Frustrating spins 1 on an elongated triangular pyramid

All 7 sites have spin s = 1. H = Σ J Sᵢ·Sⱼ over 12 bonds:
J = 2 on 1–7, 2–7, 3–7
J = 1 on 1–4, 2–5, 3–6
J = x on 1–2, 1–3, 2–3, 4–5, 4–6, 5–6
As x rises from 0, bound the first point x* at which the ground state's total spin changes.

Bounds are rounded outwards (lower ones down, upper ones up), and the intercepts and slopes of the states' lines are rounded up. Percentages come from the printed bounds.

Write H = A + xB. For x ≤ 0, Lieb–Mattis applies to the sublattices {1,2,3} and {4,5,6,7}, of spins 3×1 = 3 and 4×1 = 4, so S = 1. Let E be the lowest energy with S = 1, and F that of the other 7 sectors. Certified diagonalization (<0.1 s) gives, at x = 0:
S | multiplets | energy ≥ | slope ⟨B⟩ ≤
0 | 36 | −11.550 | 1.881
1 | 91 | −12.231 | 4.998
2 | 105 | −11.178 | 5.318
3 | 84 | −9.673 | 5.662
4 | 49 | −7.753 | 5.960
The 3 sectors left out have energy ≥ −5.482.

Split B into solvable pieces, with S(…) summing spins:
  0.5 S(1,2,3)² ≥ 0
  0.5 S(4,5,6)² ≥ 0
Subtract the squares' s(s+1) terms, 3×2 = 6. So B ≥ −6. By Weyl, F ≥ −11.55 − 6x while E's state at x = 0 gives E ≤ −12.23 + 4.998x, so x* ≥ 0.68/10.998 ≥ 0.0618.

E and F are concave, so they lie above their chords and below their states' lines ⟨A⟩ + x⟨B⟩. The spin holds while one of E's lines is under F's chords, and has changed once one of F's lines is under E's chords. A coarse scan first finds the spin changed at x = 0.5, so start there.
x = 0.5: E ≥ −10.604 with line −10.372 − 0.46x, and F ≥ −11.06 (S = 0) with line −10.954 − 0.211x.
  −12.23 + 4.998x minus F's chord is −0.68 at 0 and 1.329 at 0.5, so x* ≥ 0.5×0.68/2.009 ≥ 0.16.
  −10.954 − 0.211x minus E's chord is 1.277 at 0 and −0.4555 at 0.5, so x* ≤ 0.5×1.277/1.7325 ≤ 0.37.
x = 0.3: E ≥ −10.934 with line −11.933 + 3.335x, and F ≥ −11.126 (S = 0) with line −11.374 + 0.833x.
  −11.933 + 3.335x minus F's chord is −0.383 at 0 and 0.1935 at 0.3, so x* ≥ 0.3×0.383/0.5765 ≥ 0.199.
  −11.374 + 0.833x minus E's chord is 0.857 at 0 and −0.1901 at 0.3, so x* ≤ 0.3×0.857/1.0471 ≤ 0.246.
x = 0.22: E ≥ −11.227 with line −12.102 + 3.98x, and F ≥ −11.206 (S = 0) with line −11.465 + 1.181x.
  [0, 0.22] is safe: at worst, at 0.22, −11.226 < −11.206.
  −12.102 + 3.98x minus F's chord is −0.0204 at 0.22 and 0.218 at 0.3, so x* ≥ 0.22 + 0.08×0.0204/0.2384 ≥ 0.2268.
  −11.465 + 1.181x minus E's chord is 0.02182 at 0.22 and −0.1767 at 0.3, so x* ≤ 0.22 + 0.08×0.02182/0.19852 ≤ 0.2288.
x = 0.23: E ≥ −11.1874 with line −12.0863 + 3.9086x, and F ≥ −11.1944 (S = 0) with line −11.4566 + 1.1403x.
  −12.0863 + 3.9086x minus F's chord is −0.020408 at 0.22 and 0.007078 at 0.23, so x* ≥ 0.22 + 0.01×0.020408/0.027486 ≥ 0.2274.
  −11.4566 + 1.1403x minus E's chord is 0.021266 at 0.22 and −0.006931 at 0.23, so x* ≤ 0.22 + 0.01×0.021266/0.028197 ≤ 0.2276.

So 0.2274 ≤ x* ≤ 0.2276. The width is 0.088% of the lower end, and Weyl's bound reached 27% of that end. To first order in x, S = 0 would cross at (−11.55 + 12.231)/(4.998 − 1.881) ≈ 0.218. Classical spins start to cant near 0.195. Further diagonalization finds a ground state with S = 0 at x = 0.228, 0.5, 1, 1.5, 2 and 3; S = 1 at x = 5 and 10.